A few dressed operators in place of all of T1 and T2: 10 electrons in 8 orbitals of the molecule NCN=COF

The molecule C₂H₅FN₂O (SMILES NCN=COF, with its heavy atoms numbered from the left). Bond lengths in Å: C2–N3 1.45; N3–C4 1.24; C4–H11 1.11. We keep 10 electrons in 8 atom-centred combinations of RHF/6-31G orbitals, and freeze the other 38. They are 1 = sp(C2→N3), 2 = sp(N3→C2), 3 = sp(C4→H11), 4 = s(H11), 5 = p(O), 6 = sp(N3), 7 = p(N3), 8 = p(C4).

H = Σ h_pq E_pq + ½ Σ (pq|rs)(E_pq E_rs − δ_qr E_ps), where E_pq = a_p†a_q + b_p†b_q, and a and b annihilate up and down electrons. Our bounds are for this finite model, defined by these rounded integrals, with h_pq = h_qp, (pq|rs) = (qp|rs) = (rs|pq) and all others zero. Repulsion integrals under 4 were replaced by their mean field. All energies are in millihartree.
h11 = −3071, h22 = −4503, h33 = −3890, h44 = −2904, h55 = −3356, h66 = −4181, h77 = −4209, h88 = −3714, h12 = −500, h13 = 3, h14 = −16, h16 = −111, h17 = 2, h18 = 2, h23 = −39, h24 = 1, h25 = −1, h26 = −87, h27 = 5, h28 = 2, h34 = −393, h36 = 81, h37 = −1, h38 = 2, h46 = −10, h48 = −2, h57 = −19, h58 = −116, h67 = 2, h78 = −82
(11|11) = 768, (11|22) = 511, (11|33) = 239, (11|44) = 199, (11|55) = 156, (11|66) = 362, (11|77) = 396, (11|88) = 243, (22|22) = 933, (22|33) = 330, (22|44) = 233, (22|55) = 209, (22|66) = 643, (22|77) = 714, (22|88) = 344, (33|33) = 825, (33|44) = 496, (33|55) = 344, (33|66) = 304, (33|77) = 331, (33|88) = 628, (44|44) = 805, (44|55) = 257, (44|66) = 212, (44|77) = 229, (44|88) = 375, (55|55) = 827, (55|66) = 220, (55|77) = 219, (55|88) = 344, (66|66) = 754, (66|77) = 638, (66|88) = 323, (77|77) = 729, (77|88) = 357, (88|88) = 631
(12|12) = 15, (16|16) = 8, (17|17) = 4, (26|26) = 54, (27|27) = 75, (34|34) = 13, (36|36) = 4, (38|38) = 75, (48|48) = 4, (67|67) = 71, (78|78) = 6
(11|12) = 21, (11|13) = −6, (11|14) = −5, (11|16) = −33, (11|23) = −7, (11|24) = 5, (11|26) = 26, (11|36) = −4, (11|58) = −4, (11|78) = −4, (22|12) = 13, (22|14) = −4, (22|23) = −13, (22|24) = 12, (22|26) = 40, (22|34) = −7, (22|36) = −4, (22|46) = −4, (22|57) = 9, (22|58) = −5, (22|78) = −21, (33|12) = 4, (33|13) = 6, (33|23) = −8, (33|26) = −24, (33|36) = 15, (33|46) = −7, (33|78) = −17, (44|12) = 4, (44|13) = 4, (44|16) = −4, (44|23) = −6, (44|24) = 5, (44|26) = −12, (44|34) = 20, (44|36) = 7, (44|46) = −16, (44|78) = −7, (55|16) = 5, (55|26) = −15, (55|36) = 10, (55|57) = 8, (55|58) = −9, (55|78) = −7, (66|12) = −8, (66|16) = 27, (66|24) = 6, (66|26) = 29, (66|34) = −8, (66|46) = −5, (66|57) = 8, (66|78) = −17, (77|16) = 15, (77|23) = −4, (77|24) = 7, (77|26) = 22, (77|34) = −8, (77|36) = −6, (77|46) = −5, (77|57) = 9, (77|58) = −5, (77|78) = −16, (88|13) = 4, (88|26) = −22, (88|34) = −11, (88|36) = 7, (88|46) = −4, (88|78) = −10
(12|26) = 4, (17|27) = 5, (17|67) = 7, (26|78) = −5, (27|28) = −6, (27|37) = −4, (27|38) = 6, (27|67) = 36, (27|68) = −5, (28|38) = −6, (28|67) = −5, (37|38) = −6, (37|67) = −4, (38|48) = 4, (67|68) = −5

Can we bound the energy E of the lowest singlet to within 0.5 with a few well-chosen sums of cubic operators? The variational 2-RDM (two-electron reduced density matrix) lower bound, or bootstrap, is a semidefinite program. Its unknowns are the one- and two-body moments (expectation values), and it minimizes ⟨H⟩ under conditions that the true state meets. The moments that it finds, the minimizer, need not be those of any state. They can be taken real, and averaged over spin rotations. We start with the sum rules ⟨N⟩ = 10, ⟨E_pq N⟩ = 10⟨E_pq⟩ and ⟨S²⟩ = 0, and with ⟨O†O⟩ ≥ 0 for every O that removes two electrons (the P condition), adds two (Q) or moves one (G). The three-index conditions T1 and T2 are large, so we impose them only on a few chosen operators, such as eigenvectors of their matrices at the current minimizer. Each can give a separate inequality, or a row of a small matrix, which covers their combinations too. At each step we try further conditions, shortlist them by their results, and from that list keep the cheapest that meets the target, or else the cheapest that gains at least three quarters as much as the best.

For orbital 1, say, α1 = a1†a1, β1 = b1†b1, α1′ = 1 − α1, n1 = E11, m1 = 2 − n1, q1 = n1 − 1, S1 is its spin, and s1 projects on single occupation. A configuration lists the number of electrons in each orbital. The upper bound comes from a trial state, here the lowest singlet eigenvector, at −23355.34. Its main configurations, with their weights rounded down, are 11112211 18.7%, 02112211 10.6%, 11202211 9.1%, 11112220 5.9%, 02202211 4.8%, 11022211 4.5%. Numbers are computed in floating point unless they are called proved. Proved bounds are rounded outwards. Unproved energies and gains can be off by 1 in their last digit, as we round them so that they add up. Working uses the printed numbers, an expectation value given without working uses the unrounded moments, and a 0 may be a small number rounded.

Step 1. P, Q and G give −23362.46, which leaves a gap of 7.12. We show a few of the moments, rounded, in units of 10⁻⁴. We mostly pick ones that differ a lot from the trial state's, or that a test below depends on.
moment | meaning | trial state | minimizer
S3·S7 | spin correlation of sp(C4→H11) and p(N3) | −173 | −291
S3·S8 | spin correlation of sp(C4→H11) and p(C4) | 168 | 273
S4·S7 | spin correlation of s(H11) and p(N3) | 156 | 261
S4·S8 | spin correlation of s(H11) and p(C4) | −173 | −265
E32 | an electron from sp(N3→C2) to sp(C4→H11) | 592 | 652
E36 | an electron from sp(N3) to sp(C4→H11) | −1875 | −1931
E87q3 | an electron from p(N3) to p(C4), times excess electrons in sp(C4→H11) | 1460 | 1523
Against the trial state, the minimizer changes the terms of H that move no electrons by −9.8. Among the others, it saves most on moving an electron from sp(N3) to sp(C4→H11) (−1.1), then an electron from sp(N3→C2) to sp(C4→H11) (−0.8), then a pair from sp(N3) to sp(N3→C2) (−0.7).

Erdahl's T1 condition is ⟨O†O + OO†⟩ ≥ 0 for any sum O of products of three annihilators. The three-body terms cancel. T2 is like T1, but for products of a creator followed by two annihilators.
We count one eigenvector for each spin multiplet, and mark the quartets with a star. T1's lowest eigenvalues are −49, −37, −36, −31, −31, −29, −27, −26*, −24, −24, −21, −21. T2's lowest eigenvalues are −75, −73, −72, −67, −65, −59, −54, −54, −52, −52, −52, −51. The lowest eigenvector of T2 begins 0.31 a7†b8a8 + 0.26 b8†b8b7 − 0.25 b7†b8b7 + 0.23 a8†b7a7 − 0.19 b3†b7b3. These terms carry 32% of its weight, and on their own give ⟨O†O + OO†⟩ = 343, so the small terms are what makes it negative.

To find the numbered tests, we scan thousands of simple three-index inequalities at the minimizer, and pick a few that it breaks, favouring short ones with a large estimated gain.

(1) This tests the amplitude for moving an electron from p(N3) to p(C4) with the T2 operators u = b7†a3a4, v = b8†a3a4 and w = b4†a3a8, writing (u,v) for ⟨u†v + vu†⟩.
(u,u) = ⟨α3α4β7′ + α3′α4′β7⟩ = ⟨¼ + ¼ q3q4 − ¼ q3q7 − ¼ q4q7 + ⅓ S3·S4 + ⅓ S3·S7 + ⅓ S4·S7⟩ = 61
(v,v) = ⟨α3α4β8′ + α3′α4′β8⟩ = ⟨¼ + ¼ q3q4 − ¼ q3q8 − ¼ q4q8 + ⅓ S3·S4 + ⅓ S3·S8 + ⅓ S4·S8⟩ = 183
(w,w) = ⟨α3β4′α8 + α3′β4α8′⟩ = ⟨¼ − ¼ q3q4 + ¼ q3q8 − ¼ q4q8 + ⅓ S3·S4 + ⅓ S3·S8 + ⅓ S4·S8⟩ = 1960
(u,v) = ⟨b8†b7 − b8†b7α3 − b8†b7α4⟩ = ⟨−⅙ E87 − ⅓ E87q3 − ⅓ E87q4 − ⅙ E37E83 − ⅙ E47E84⟩ = −125
(u,w) = ⟨−a8†b7†b4a4⟩ = ⟨−½ E74E84⟩ = −102
(v,w) = ⟨−a8†b8†b4a4⟩ = ⟨−½ E84²⟩ = 30
For O = 20u + 12v + w, (O,O) = 400(61) + 144(183) + 1960 + 480(−125) + 40(−102) + 24(30) = −10648, which is impossible. The trial state gives 7176. Mixing in 10648/17824 ≈ 60% of the trial state would repair it, so alone it can close at most that much of the gap.

T2′ extends T2 by letting each of its two squares add its own single annihilators, on any of the same orbitals, to O. Three sets in braces give the orbitals for each of O's three factors. Eigenvectors halfway to the trial state are taken at the mean of its moments and the minimizer's.
A condition's cost is its number of Lagrange multipliers: one for an equation or inequality, and r(r + 1)/2 for each spin block with r rows, which makes 6304 for P, Q and G. Its gain is the rise in the bound when we add it and solve again.
To search for good orbitals for a type of condition, we estimate the gains of many choices, solve with up to three of the most promising, and list the best. Other candidates may just take the orbitals of a numbered test. In all we solve with 12 conditions, and list 11.
condition | cost | gain
lowest T2 eigenvector | 1 | 0.64
(1) alone | 1 | 0.22
10 lowest T1 eigenvectors as separate inequalities | 10 | 1.19
10 lowest T2 eigenvectors as separate inequalities | 10 | 1.32
20 lowest T1 eigenvectors as separate inequalities | 20 | 1.23
10 lowest T1 eigenvectors halfway to the trial state as one matrix | 39 | 1.69
10 lowest T1 eigenvectors as one matrix | 46 | 1.32
10 lowest T2 eigenvectors halfway to the trial state as one matrix | 46 | 2.92
10 lowest T2 eigenvectors as one matrix | 55 | 1.49
T1 on {4}{3,7,8}{2,3,4,6} | 246 | 0.91
T2′ on the commutators [H, a_p] | 300 | 0.00
We keep the 10 lowest T2 eigenvectors halfway to the trial state as one matrix, and the gap falls to 4.20.

Step 2.
moment | meaning | trial state | minimizer
s3 | sp(C4→H11) singly occupied | 5662 | 5685
s4 | s(H11) singly occupied | 5791 | 5815
S1·S7 | spin correlation of sp(C2→N3) and p(N3) | −173 | −223
S2·S7 | spin correlation of sp(N3→C2) and p(N3) | 156 | 204
E26² | a pair from sp(N3) to sp(N3→C2) | −87 | −205

T1's lowest eigenvalues are −22, −21, −18, −16, −16, −15, −15, −13, −13, −11*, −11, −10. T2's lowest eigenvalues are −38, −36, −35, −33, −33, −31, −30, −28, −27, −27, −25, −25. The lowest eigenvector of T2 begins 0.32 a8†b7a7 + 0.26 a2†a7b1 + 0.24 a7†b8a7 + 0.22 b7†b8b7 + 0.21 b2†b7b1. These terms carry 32% of its weight, and on their own give ⟨O†O + OO†⟩ = 1185.

(2) This tests the amplitude for moving an electron from sp(C4→H11) to s(H11) with the T1 operators u = a3a4b4, v = a3b3a4 and w = a3a4b6.
(u,u) = ⟨α3α4β4 + α3′α4′β4′⟩ = ⟨½ − ½ s4 + ½ q3q4⟩ = 89
(v,v) = ⟨α3β3α4 + α3′β3′α4′⟩ = ⟨½ − ½ s3 + ½ q3q4⟩ = 154
(w,w) = ⟨α3α4β6 + α3′α4′β6′⟩ = ⟨¼ + ¼ q3 + ¼ q4 + ¼ q3q4 − ¼ q3m6 − ¼ q4m6 + ⅓ S3·S4 − ⅓ S3·S6 − ⅓ S4·S6⟩ = 250
(u,v) = ⟨b4†b3 − b4†b3α3 − b4†b3α4⟩ = ⟨−½ E43n4 + ½ E43m3⟩ = −119
(u,w) = ⟨−b4†b6 + b4†b6α3 + b4†b6α4⟩ = ⟨−⅙ E46 + ½ E46n4 + ⅓ E46q3 + ⅙ E36E43⟩ = 14
(v,w) = ⟨b3†b6 − b3†b6α3 − b3†b6α4⟩ = ⟨⅙ E36 − ½ E36n3 − ⅓ E36q4 − ⅙ E46E34⟩ = 12
For O = 9u + 7v − w, (O,O) = 81(89) + 49(154) + 250 + 126(−119) − 18(14) − 14(12) = −409, which is impossible. The trial state gives 511.

We solve with 11 conditions, and list 10.
condition | cost | gain
lowest T2 eigenvector | 1 | 0.36
(2) with any coefficients | 6 | 0.03
10 lowest T1 eigenvectors as separate inequalities | 10 | 0.57
10 lowest T2 eigenvectors as separate inequalities | 10 | 0.64
20 lowest T1 eigenvectors as separate inequalities | 20 | 0.60
10 lowest T1 eigenvectors as one matrix | 46 | 0.72
10 lowest T1 eigenvectors halfway to the trial state as one matrix | 46 | 0.87
10 lowest T2 eigenvectors as one matrix | 55 | 0.74
10 lowest T2 eigenvectors in one matrix with those kept | 191 | 0.93
T2 on {1,2}†{7,8}{1,2,6} | 378 | 0.07
We keep the 10 lowest T1 eigenvectors halfway to the trial state as one matrix, and the gap falls to 3.33.

Step 3.
moment | meaning | trial state | minimizer
S1·S7 | spin correlation of sp(C2→N3) and p(N3) | −173 | −227
S1·S8 | spin correlation of sp(C2→N3) and p(C4) | 145 | 193
S2·S8 | spin correlation of sp(N3→C2) and p(C4) | −150 | −200
E26² | a pair from sp(N3) to sp(N3→C2) | −87 | −182
E76² | a pair from sp(N3) to p(N3) | −143 | −178

T1's lowest eigenvalues are −18, −15, −14, −13, −11*, −11, −9.7, −9.5, −9.2, −7.8, −6.9, −6.4. T2's lowest eigenvalues are −27, −26, −24, −23, −23, −22, −21, −21, −20, −20, −19, −18. The lowest eigenvector of T2 begins 0.34 a7†b8a8 − 0.26 a8†b8a8 + 0.21 b7†b8b7 − 0.20 a7†b7a7 + 0.19 a8†b7a7. These terms carry 30% of its weight, and on their own give ⟨O†O + OO†⟩ = 521.

We solve with 11 conditions, and list 10.
condition | cost | gain
lowest T1 eigenvector | 1 | 0.09
10 lowest T1 eigenvectors as separate inequalities | 10 | 0.21
10 lowest T2 eigenvectors as separate inequalities | 10 | 0.32
10 lowest T1 eigenvectors as one matrix | 46 | 0.29
10 lowest T2 eigenvectors as one matrix | 55 | 0.43
10 lowest T2 eigenvectors halfway to the trial state as one matrix | 55 | 0.60
T1 on {2}{1,6}{1,2,3,4,6} | 120 | 0.07
10 lowest T1 eigenvectors in one matrix with those kept | 174 | 0.43
10 lowest T2 eigenvectors in one matrix with those kept | 191 | 0.57
T2′ on the commutators [H, a_p] | 300 | 0.00
We keep the 10 lowest T2 eigenvectors halfway to the trial state as one matrix, and the gap falls to 2.73.

Step 4.
moment | meaning | trial state | minimizer
S1·S7 | spin correlation of sp(C2→N3) and p(N3) | −173 | −222
S2·S7 | spin correlation of sp(N3→C2) and p(N3) | 156 | 198
S2·S8 | spin correlation of sp(N3→C2) and p(C4) | −150 | −193
E26² | a pair from sp(N3) to sp(N3→C2) | −87 | −159
E76² | a pair from sp(N3) to p(N3) | −143 | −174
Against the trial state, the minimizer changes the terms of H that move no electrons by −3.70. Among the others, it saves most on moving a pair from sp(N3) to sp(N3→C2) (−0.39), then a pair from sp(N3) to p(N3) (−0.22), then an electron from p(O) to p(C4) (−0.20).

T1's lowest eigenvalues are −11, −11, −9.9, −9.5, −8.8, −8.3, −7.9, −7.5, −7.3*, −6.4, −5.9, −5.8*. T2's lowest eigenvalues are −23, −21, −19, −19, −18, −17, −16, −16, −15, −15*, −15, −15. The lowest eigenvector of T2 begins 0.22 b3†b2b1 − 0.19 b4†b2b1 − 0.18 b1†b4b3 − 0.18 b1†b8b1 + 0.17 b7†b4b3. These terms carry 18% of its weight, and on their own give ⟨O†O + OO†⟩ = 143.

We solve with 10 conditions, and list 9.
condition | cost | gain
10 lowest T1 eigenvectors as separate inequalities | 10 | 0.12
10 lowest T2 eigenvectors as separate inequalities | 10 | 0.19
20 lowest T1 eigenvectors as separate inequalities | 20 | 0.13
10 lowest T1 eigenvectors as one matrix | 46 | 0.16
10 lowest T2 eigenvectors as one matrix | 46 | 0.21
10 lowest T2 eigenvectors halfway to the trial state as one matrix | 46 | 0.31
10 lowest T1 eigenvectors in one matrix with those kept | 174 | 0.26
T1 on {1,6}{2,6}{1,2,3,4} | 281 | 0.10
10 lowest T2 eigenvectors in one matrix with those kept | 409 | 0.46
We keep the 10 lowest T2 eigenvectors in one matrix with those kept, and the gap falls to 2.27.

Step 5.
moment | meaning | trial state | minimizer
S2·S7 | spin correlation of sp(N3→C2) and p(N3) | 156 | 175
S3·S5 | spin correlation of sp(C4→H11) and p(O) | −6 | −18
S4·S5 | spin correlation of s(H11) and p(O) | 6 | 20
E85 | an electron from p(O) to p(C4) | 3167 | 3177
E26² | a pair from sp(N3) to sp(N3→C2) | −87 | −138

T1's lowest eigenvalues are −6.9, −6.0, −5.6, −5.5, −5.3, −4.4, −4.1, −4.0*, −3.3, −3.0, −2.5, −2.1. T2's lowest eigenvalues are −12, −11, −11, −11, −10, −10, −9.7, −9.7, −9.4, −9.1, −8.9, −8.7.

Braces limit O to some orbitals.
We solve with 10 conditions, and list 9.
condition | cost | gain
lowest T2 eigenvector | 1 | 0.11
10 lowest T1 eigenvectors as separate inequalities | 10 | 0.14
10 lowest T2 eigenvectors as separate inequalities | 10 | 0.21
10 lowest T1 eigenvectors halfway to the trial state as one matrix | 39 | 0.29
10 lowest T1 eigenvectors as one matrix | 46 | 0.23
10 lowest T2 eigenvectors as one matrix | 55 | 0.27
10 lowest T1 eigenvectors in one matrix with those kept | 174 | 0.32
T1 on {1,2,3,4} | 220 | 0.00
10 lowest T2 eigenvectors in one matrix with those kept | 744 | 0.43
We keep the 10 lowest T2 eigenvectors in one matrix with those kept, and the gap falls to 1.84.

Step 6.
moment | meaning | trial state | minimizer
S1·S4 | spin correlation of sp(C2→N3) and s(H11) | −22 | −4
S2·S4 | spin correlation of sp(N3→C2) and s(H11) | 0 | −17
S4·S8 | spin correlation of s(H11) and p(C4) | −173 | −200
E36 | an electron from sp(N3) to sp(C4→H11) | −1875 | −1900
E85 | an electron from p(O) to p(C4) | 3167 | 3189

T1's lowest eigenvalues are −5.6, −5.1, −4.8, −4.2, −3.9, −3.3, −2.9*, −2.8, −2.2, −2.0, −1.6*, −1.6. T2's lowest eigenvalues are −8.7, −8.6, −8.0, −7.2, −7.2, −7.1, −6.6, −6.4, −6.2, −6.0, −6.0, −5.9*.

condition | cost | gain
lowest T1 eigenvector | 1 | 0.04
10 lowest T1 eigenvectors as separate inequalities | 10 | 0.13
10 lowest T2 eigenvectors as separate inequalities | 10 | 0.17
20 lowest T2 eigenvectors as separate inequalities | 20 | 0.20
10 lowest T1 eigenvectors as one matrix | 46 | 0.19
10 lowest T2 eigenvectors as one matrix | 55 | 0.22
T1 on {1,2}{1,2}{2,3,4,6} | 111 | 0.00
10 lowest T1 eigenvectors in one matrix with those kept | 174 | 0.26
10 lowest T2 eigenvectors in one matrix with those kept | 1179 | 0.39
We keep the 10 lowest T2 eigenvectors in one matrix with those kept, and the gap falls to 1.45.

We stop here, at our limit of six steps.

These six additions cost 2479, and fall short of the target. Leaving out each addition in turn would lose 0.00, 0.09, 0.00, 0.00, 0.00 and 0.39. For comparison, P, Q and G would leave 2.25 with all of T1 at a cost of 15792, or 0.12 with all of T2′ at a cost of 164856.

For the conditions that we kept, the Lagrange multipliers write H as a constant plus terms with nonnegative expectation values (a sum-of-squares certificate, too long to print). Rounding them and the trial state, checking in exact arithmetic and rounding the result outwards proves −23356.80 ≤ E ≤ −23355.34.
Evaluating the certificate in the trial state shows where the remaining gap is, rounded so as to add up: 0.04 in P, 0.18 in Q, 0.35 in G, 0.11 in step 2's addition, 0.06 in step 5's addition and 0.71 in step 6's addition. The other conditions have under 0.01 each.